O(8) quantum rotors on the square tube

Each site of the infinite square tube (four legs, joined by a ring of rungs at every step) has a unit vector n with 8 components, whose squared angular momentum L² has levels l(l + 6). A site has 2 leg bonds and 2 rung bonds.
H = ½ Σ L_i² − 40 Σ_leg n_i·n_j − 10 Σ_rung n_i·n_j.
Bound the ground-state energy per site, e.

Bounds are rounded outwards (lower ones down, upper ones up). Gaps come from the printed bounds.

Write the coupling as −50n·γn, where the matrix γ has 0.4 on leg bonds and 0.1 on rung bonds. Then −1 ≤ γ ≤ 1, and dropping L² gives e ≥ −50. Next give each bond the share |γ_ij| of its ends' kinetic energy. Its ground state is rotation invariant, and there it is |γ_ij| times the pendulum L² − 100 cos θ, with cos θ = n_i·n_j, which is tridiagonal on the zonal harmonics C_l, since cos θ C_l = ((l + 6)C_(l+1) + l C_(l−1))/(2l + 6). Its off-diagonal entries are negative, so putting any positive numbers in place of the C_l bounds it by the least ratio of a row's value to its C_l. Successive ratios C_l/C_(l−1) = 0.585, 0.506, 0.439, 0.383, 0.336, 0.297, 0.275, 0.34, 1, 1, … give at least −58.68. The shares add up to ½ per site, so e ≥ −29.340.

Completing a square gives L_i² ≥ div F_i − F_i² for any tangent field F_i. For a matrix B = b(γ), let F_i be the part of (Bn)_i tangent to the sphere, and s = n_i·(Bn)_i. Then L_i² ≥ 7(B_ii − s) + s² − (Bn)_i², and s² − 7s ≥ −49/4. What is left of H is a quadratic form in unit vectors, which its extreme eigenvalue bounds, so
e ≥ (7/2) tr b − 49/8 − ½ max(b² + 100γ),
with the trace taken per site and the maximum over −1 ≤ γ ≤ 1. Closed walks, with steps u = 0.4 and v = 0.1, give tr γ² = 2u² + 2v² = 0.34, tr γ⁴ = 6u⁴ + 24u²v² + 8v⁴ = 0.1928 and tr γ⁶ = 20u⁶ + 180u⁴v² + 240u²v⁴ + 32v⁶ = 0.131872, while tr γ = tr γ³ = tr γ⁵ = 0.
b = 8.13 − 6.15γ has tr b = 8.13 and b² + 100γ = 66.0969 + 0.001γ + 37.8225γ² ≤ 103.921, so e ≥ −29.631.
b = 9.87 − 6.08γ − 2.63γ² has tr b = 8.9758 and b² + 100γ = 97.4169 − 20.0192γ − 14.9498γ² + 31.9808γ³ + 6.9169γ⁴ ≤ 101.346, so e ≥ −25.383.
b = 10.03 − 4.98γ − 2.55γ² − 1.7γ³ has tr b = 9.163 and b² + 100γ = 100.6009 + 0.1012γ − 26.3526γ² − 8.704γ³ + 23.4345γ⁴ + 8.67γ⁵ + 2.89γ⁶ ≤ 100.64, so e ≥ −24.375.
The spherical model's b = √(100 − 100γ) has tr b ≥ 9.4218 by Gauss quadrature, so e ≥ −23.149, which is the spin-wave energy less 49/8.

From above, independent rotors with |ψ|² = exp(κ cos θ) have ⟨cos θ⟩ = m(κ) = I₄(κ)/I₃(κ) and energy (7/8)κm − 50m². At κ = 17, m = 0.8101 and e ≤ −20.762. The bound from a Jastrow state, |ψ|² = exp(−0.13 × potential energy), is only −9.960. If |ψ|² is the distribution of the directions of correlated Gaussian vectors, the bound is only −20.482.

The table collects the lower bounds, by the degree of b. Gaps to −20.762 are relative to the best trial state's |e|, 20.762.
method | e ≥ | gap | seconds
single bonds | −29.340 | 41% | –
degree 1 | −29.631 | 43% | 0.005
degree 2 | −25.383 | 22% | 0.01
degree 3 | −24.375 | 17% | 0.01
degree 5 | −23.510 | 13% | 0.03
degree 8 | −23.260 | 12% | 0.09
square root | −23.149 | 11% | 0.2
So −23.149 ≤ e ≤ −20.762. Second-order perturbation theory gives −(1600 + 100)/56 ≈ −30.357, below the proved floor. Spin waves give −50 + 7/2 × 9.422 ≈ −17.02, above a trial state.

With the coupling scaled, and the better lower bound's gap relative to the size of the upper bound:
factor | e ≥ (bonds) | e ≥ (square root) | e ≤ | state | gap
1/8 | −1.238 | −0.536 | −0.419 | Jastrow | 28%
1/4 | −4.06 | −2.14 | −1.66 | Gaussian | 29%
1/2 | −11.52 | −7.81 | −6.46 | Gaussian | 21%
2 | −69.16 | −59.49 | −56.24 | product | 5.8%
4 | −154.74 | −140.18 | −135.72 | product | 3.3%
16 | −705.70 | −674.22 | −665.70 | product | 1.3%